An acceptor in a cubic valence band

The Luttinger parameters are γ₁ = 1, γ₂ = 0.2 and γ₃ = 0.3. With spin-3/2 matrices J, in effective atomic units, H = 0.75p² − 0.2Σ_a p_a²J_a² − 0.3Σ_(a<b) p_ap_b(J_aJ_b + J_bJ_a) − 1/r. Enclose E, the lowest level with F_z = L_z + J_z ≡ 1/2 mod 4 and odd parity, in the 3D continuum.

Bounds, including intermediate ones, are rounded outwards (lower ones down, upper ones up). Gaps and percentages come from the printed numbers.

The bands' inverse masses are 0.6 and 1.4 along [001], and 0.4 and 1.6 along [111]. The kinetic energy is ½p·Gp for a 12×12 matrix G, whose symmetric choice has eigenvalues −0.05208 (×4), 1.152 (×4), 1.5 (×2) and 2.3 (×2). The momenta commute, so 0.17iε_abc J_c + 0.13iε_abc J_c³ can be added to G_ab for free, which makes them 0.3957 (×4), 0.4080 (×4), 1.00125 (×2) and 3.39125 (×2).

The kinetic energy is at least 0.1975p², and the sector's lowest Coulomb level has n = 2, so E ≥ −1/(2·0.395·2²) ≥ −0.3165. From above, the trial function r e^(−λr) with nℓ, m, spin = 2p, 1, −1/2 has ⟨H⟩ = 0.46λ² − 0.5λ, and λ = 0.54 gives E ≤ −0.1358.

To prove E ≥ ε, show that H − ε has no negative eigenvalue. For a share t of the kinetic energy, write H − ε = [t(p² + λ²)/2 − 1/r] + W. The bracket is diagonal in the Sturmians, which are Coulomb functions with the common exponent λ and ⟨1/r⟩ = 1. Its entries are tλn − 1, with n = radial nodes + ℓ + 1, so only the first few are negative. W is a sum of squares ‖Xψ‖². Projecting each Xψ on a few Sturmians can only lower it, and leaves a finite matrix (Bazley–Fox).

Now every square is projected on n ≤ N + 1 and ℓ ≤ max ℓ + 1. The upper bound is Rayleigh–Ritz's on n ≤ N, with its own λ, and both are checked in interval arithmetic.
N | max ℓ | functions | λ | t | lower | upper | gap/binding | seconds, given λ
2 | 1 | 3 | 1.2 | 0.36 | −0.263 | −0.215 | 0.19 | 0.1
3 | 2 | 6 | 1.1 | 0.39 | −0.2585 | −0.215 | 0.17 | 0.09
4 | 3 | 16 | 1.5 | 0.22 | −0.2514 | −0.2478 | 0.014 | 0.09
6 | 5 | 47 | 1.5 | 0.22 | −0.25002 | −0.24950 | 0.0021 | 0.1
8 | 6 | 89 | 1.5 | 0.22 | −0.249846 | −0.249678 | 6.7e-4 | 0.1
11 | 7 | 212 | 2 | 0.12 | −0.249768 | −0.2497481 | 8.0e-5 | 0.2
15 | 8 | 356 | 2 | 0.12 | −0.2497577 | −0.2497528 | 2.0e-5 | 0.5
19 | 9 | 690 | 2.5 | 0.079 | −0.24975531 | −0.24975481 | 2.0e-6 | 2
The binding energy obeys 0.24975481 ≤ −E ≤ 0.24975531, and relative gaps use its lower end. The earlier lower bound falls short of the best upper one by 27% (G's least eigenvalue).

At N = 11 and ε = −0.249768, W = ½p·(G − 0.12)p + 0.009768.

Keeping only the lowest angular momenta, at N = 11 and the same λ, with t searched afresh:
max ℓ | its weight in ψ at N = 19 (uncertified) | lower | upper
1 | 0.9517 | −0.267 | −0.215
3 | 0.0468 | −0.25040 | −0.24880
5 | 0.0014 | −0.249791 | −0.249694

The best Ritz function's moments (uncertified), with the first trial's in brackets, are ⟨1/r⟩ ≈ 0.500 (0.270), ⟨r⟩ ≈ 2.53 (4.63), ⟨p²⟩ ≈ 1.06 (0.292), ⟨J_z⟩ ≈ 0.491 (−0.500) and ⟨J_z²⟩ ≈ 1.14 (0.250).

Other levels, bounded the same way:
sector | level | lower | upper | level − E ≥ | ≤
F_z ≡ 3/2 mod 4, even | 1 | −0.67721 | −0.67675 | −0.42746 | −0.42699
F_z ≡ 1/2 mod 4, even | 1 | −0.67721 | −0.67675 | −0.42746 | −0.42699
F_z ≡ 3/2 mod 4, odd | 1 | −0.24977 | −0.24974 | −0.00002 | 0.00002

Varying a factor on γ₂ and γ₃:
factor | binding at least | at most
0.3 | 0.14454 | 0.14455
0.6 | 0.17468 | 0.17469
0.9 | 0.22486 | 0.22489
1 | 0.24975 | 0.24976